Ground-state bootstrap of two planar rotors with cosine coupling

The angles φⱼ have period 2π, and nⱼ = −i ∂/∂φⱼ has no cut-off. H = n₁² + n₂² + V, with
  V = −cos(φ₁ − φ₂) + cos 3φ₂.
Bound the ground energy E₀ on both sides.

Bounds are rounded outwards (lower ones down, upper ones up). Gaps and growth factors come from the printed numbers, and keep two significant digits.

The ground state is invariant under (φ₁, φ₂) → (−φ₁, −φ₂). For an angle θ, write i[H, θ] = 2κm with [θ, m] = i, and V′ = i[m, V]. The stationarity of m sin tθ is the recursion 2κt⟨m cos tθ m⟩ = ⟨V′ sin tθ⟩ − ½κt³⟨cos tθ⟩. For instance, at t = 1:
  θ = φ₁ − φ₂: κ = 2, m = 0.5n₁ − 0.5n₂, V′ = sin(φ₁ − φ₂) + 1.5 sin 3φ₂
    ⟨m cos θ m⟩ = (2 − 4⟨cos(φ₁ − φ₂)⟩ − 3⟨cos(φ₁ + 2φ₂)⟩ − 2⟨cos(2φ₁ − 2φ₂)⟩ + 3⟨cos(φ₁ − 4φ₂)⟩)/16
  θ = 3φ₂: κ = 9, m = (1/3)n₂, V′ = (−sin(φ₁ − φ₂) − 3 sin 3φ₂)/3
    ⟨m cos θ m⟩ = (−3 + ⟨cos(φ₁ + 2φ₂)⟩ − 27⟨cos 3φ₂⟩ − ⟨cos(φ₁ − 4φ₂)⟩ + 3⟨cos 6φ₂⟩)/108

For a real periodic F, H is the local energy ε = (H exp F)/exp F plus a positive form in the operators ∂ⱼ − ∂ⱼF. Take
  F = 0.3 cos(φ₁ − φ₂) − 0.1 cos 3φ₂
  ∂₁F = −0.3 sin(φ₁ − φ₂)
  ∂₂F = 0.3 sin(φ₁ − φ₂) + 0.3 sin 3φ₂
  ε = −0.135 − 0.4 cos(φ₁ − φ₂) + 0.09 cos(φ₁ + 2φ₂) + 0.1 cos 3φ₂ + 0.09 cos(2φ₁ − 2φ₂) − 0.09 cos(φ₁ − 4φ₂) + 0.045 cos 6φ₂
A sum of squares proves ε ≥ −0.61, so E₀ ≥ −0.61. With more harmonics,
  F = 0.44 cos(φ₁ − φ₂) − 0.03 cos(φ₁ + 2φ₂) − 0.1 cos 3φ₂ − 0.02 cos(2φ₁ − 2φ₂) + 0.01 cos(φ₁ − 4φ₂)
  ε = −0.2433 − 0.0908 cos(φ₁ − φ₂) − 0.0012 cos 3φ₁ + 0.0012 cos(2φ₁ + φ₂) − 0.016 cos(φ₁ + 2φ₂) + 0.0648 cos 3φ₂ + 0.0357 cos(2φ₁ − 2φ₂) + 0.0392 cos(φ₁ − 4φ₂) − 0.0352 cos(3φ₁ − 3φ₂) + 0.00225 cos(2φ₁ + 4φ₂) + 0.018 cos(φ₁ + 5φ₂) + 0.0429 cos 6φ₂ + 0.034 cos(2φ₁ − 5φ₂) + 0.0016 cos(4φ₁ − 4φ₂) − 0.012 cos(φ₁ − 7φ₂) − 0.002 cos(3φ₁ − 6φ₂) + 0.00085 cos(2φ₁ − 8φ₂)
Now ε ≥ −0.45, so E₀ ≥ −0.45.

At level L, an operator O combines products of up to L of V's exponentials, and of up to L − 1 with one nⱼ. Every state has ⟨O†O⟩ ≥ 0, and the ground state is stationary and has ⟨O†[H, O]⟩ ≥ 0 too. The least and greatest ⟨H⟩ that they allow bound E₀, by exactly checked semidefinite duals. The gap is from the lower bound to the best trial energy, relative to the energy gained from V, −E₀ ≈ 0.285.

L | operators | lower, from ⟨O†O⟩ alone | lower | upper | gap | seconds
1 | 7 | −0.485 | −0.344 | none | 0.21 | 0.06
2 | 23 | −0.2929 | −0.28562 | 3.800 | 4.6×10⁻⁴ | 0.2
3 | 51 | −0.28579 | −0.285489521 | 1.212 | 5.3×10⁻⁸ | 1

Trial states give E₀ ≤ −0.055 (a product state) and E₀ ≤ −0.285489506 (all |nⱼ| ≤ 15). With constraints left out at level 2:

restriction | lower | distance from the best trial energy grows by
no exponential multiplies an nⱼ | −0.2924 | ×53
only multiples of one term's angle | −0.2866 | ×8.5
no product of two exponentials | −0.297 | ×88
no new operator uses φ₁ − φ₂ | −0.322 | ×280
no new operator uses 3φ₂ | −0.301 | ×120

The constraints bound other means too. The last two columns are uncertified.

mean of | certified at level 2, with ⟨H⟩ ≤ the trial energy | an optimum of ⟨O†O⟩ ≥ 0 at level 1 | product state
cos(φ₁ − φ₂) | [0.4200, 0.4282] | 0.54 | 0.042
cos 3φ₂ | [−0.1167, −0.1140] | −0.25 | −0.11
n₁² | [0.0967, 0.1010] | 0.13 | 0.021
n₁n₂ | [−0.0969, −0.0927] | −0.065 | 0 within 10⁻⁴
n₂² | [0.1527, 0.1580] | 0.18 | 0.078

Second-order perturbation theory gives −0.3056, which is provably too low.